A donor with 9 nuclei, in a field

An electron spin 1/2 has H = 200 Sᶻ + Σ A S·I (model values, MHz) with 1 × ³¹P (I = 1/2, A = 50), 2 × ²⁹Si (I = 1/2, A = 40) and 6 × ²⁹Si (I = 1/2, A = 30). Bound the lowest energy E at M = Sᶻ + Σ Iᶻ = −3, 0 and 3.

Bounds are rounded outwards (lower ones down, upper ones up), and the pieces' minima and the coefficients in Hψ/ψ are rounded down. Gains and percentages come from the printed bounds.

A star of bonds has no sign problem, so by Perron–Frobenius each group's total spin K is maximal in the lowest state, K = (1/2, 1, 3). Give each a piece A S·K + βSᶻ − μm, with m = Sᶻ + Kᶻ. These sum to H − μM if Σβ = 200 + 2μ, and then E ≥ μM + the sum of their minima. Their lower Breit–Rabi levels are −A/4 − μm − ½√(A²(K+½)² + 2Aβm + β²), or AK/2 ± β/2 − μm in the stretched states m = ±(K+½). With μ = 0, β = (82, 73, 45) gives E ≥ −60.521 − 64.427 − 77.857 = −202.805 at every M.

Barta's bound is E ≥ min Hψ/ψ for any ψ > 0, with the off-diagonal elements made negative. View a group as 2K qubits with n up, and take ψ = Π zⁿ. To the diagonal energy, flip-flops add −Σ|A|z(2K − n)/2 with the electron up, and −Σ|A|n/(2z) with it down.

M = −3. The basis state Sᶻ = −1/2, Kᶻ = (1/2, 0, −3) gives E ≤ −(200 + 50×1/2 − 30×3)/2 = −67.5. With μ = −48 the minima are:
  A = 50, β = 3.4, at m = 0: −12.5 − ½√(50² + 3.4²) ≥ −37.558
  A = 40, β = 20.6, at m = −3/2 (stretched): 20 − 10.3 − 72 ≥ −62.300
  A = 30, β = 80, at m = −5/2: −7.5 − 120 − ½√(105² − 12000 + 80²) ≥ −164.328
So E ≥ −37.558 − 62.300 − 164.328 + 144 = −120.186. With z = (1.85, 1.08, 0.637), Hψ/ψ is at least:
  electron up, Σn = 1: −124.28 + 71.25n₁ + 41.6n₂ + 24.555n₃, least at (0, 0, 1): −99.725
  electron down, Σn = 2: −22.5 − 38.514n₁ − 38.519n₂ − 38.548n₃, least at (0, 0, 2): −99.596
So E ≥ −99.725 by Barta. Diagonalizing 8 states certifies [−95.371, −95.370], with ⟨Kᶻ⟩ ≈ (−0.05, −0.43, −2.22).

M = 0. The basis state Sᶻ = −1/2, Kᶻ = (1/2, 1, −1) gives E ≤ −(200 + 50×1/2 + 40×1 − 30×1)/2 = −117.5. With μ = −12 the minima are:
  A = 50, β = 36, at m = 0: −12.5 − ½√(50² + 36²) ≥ −43.306
  A = 40, β = 44, at m = −1/2: −10 − 6 − ½√(60² − 1760 + 44²) ≥ −46.725
  A = 30, β = 96, at m = −1/2: −7.5 − 6 − ½√(105² − 2880 + 96²) ≥ −79.381
So E ≥ −43.306 − 46.725 − 79.381 = −169.412. With z = (2.5, 2.5, 2.5), Hψ/ψ is at least:
  electron up, Σn = 4: −365 + 87.5n₁ + 70n₂ + 52.5n₃, least at (0, 0, 4): −155
  electron down, Σn = 5: −22.5 − 35n₁ − 28n₂ − 21n₃, least at (1, 2, 2): −155.5
So E ≥ −155.5 by Barta. Diagonalizing 12 states certifies [−142.4869, −142.4868], with ⟨Kᶻ⟩ ≈ (0.26, 0.35, −0.23).

M = 3. The basis state Sᶻ = −1/2, Kᶻ = (1/2, 1, 2) gives E ≤ −(200 + 50×1/2 + 40×1 + 30×2)/2 = −162.5. With μ = −7 the minima are:
  A = 50, β = 62, at m = 0: −12.5 − ½√(50² + 62²) ≥ −52.325
  A = 40, β = 51, at m = 1/2: −10 + 3.5 − ½√(60² + 2040 + 51²) ≥ −51.890
  A = 30, β = 73, at m = 3/2: −7.5 + 10.5 − ½√(105² + 6570 + 73²) ≥ −72.704
So E ≥ −52.325 − 51.890 − 72.704 − 21 = −197.919. With z = (6.121, 7.901, 10.87), Hψ/ψ is at least:
  electron up, Σn = 7: −1424.865 + 178.025n₁ + 178.02n₂ + 178.05n₃, least at (1, 2, 4): −178.6
  electron down, Σn = 8: −22.5 − 29.085n₁ − 22.532n₂ − 16.38n₃, least at (1, 2, 5): −178.549
So E ≥ −178.6 by Barta. Diagonalizing 8 states certifies [−175.9317, −175.9316], with ⟨Kᶻ⟩ ≈ (0.45, 0.86, 2.15).

Each bound's distance from the upper end of E's enclosure, relative to that end's gain below the basis state. The last two bounds optimize a log ψ that is quadratic in the n's:
M | gain | pieces | Barta | quadratic, lower | quadratic, upper
−3 | 27.87 | 89% | 16% | −95.371 (<0.01%) | −95.370 (<0.01%)
0 | 24.9868 | 108% | 52% | −142.97 (1.9%) | −142.4807 (0.024%)
3 | 13.4316 | 164% | 20% | −175.9317 (<0.01%) | −175.9316 (<0.01%)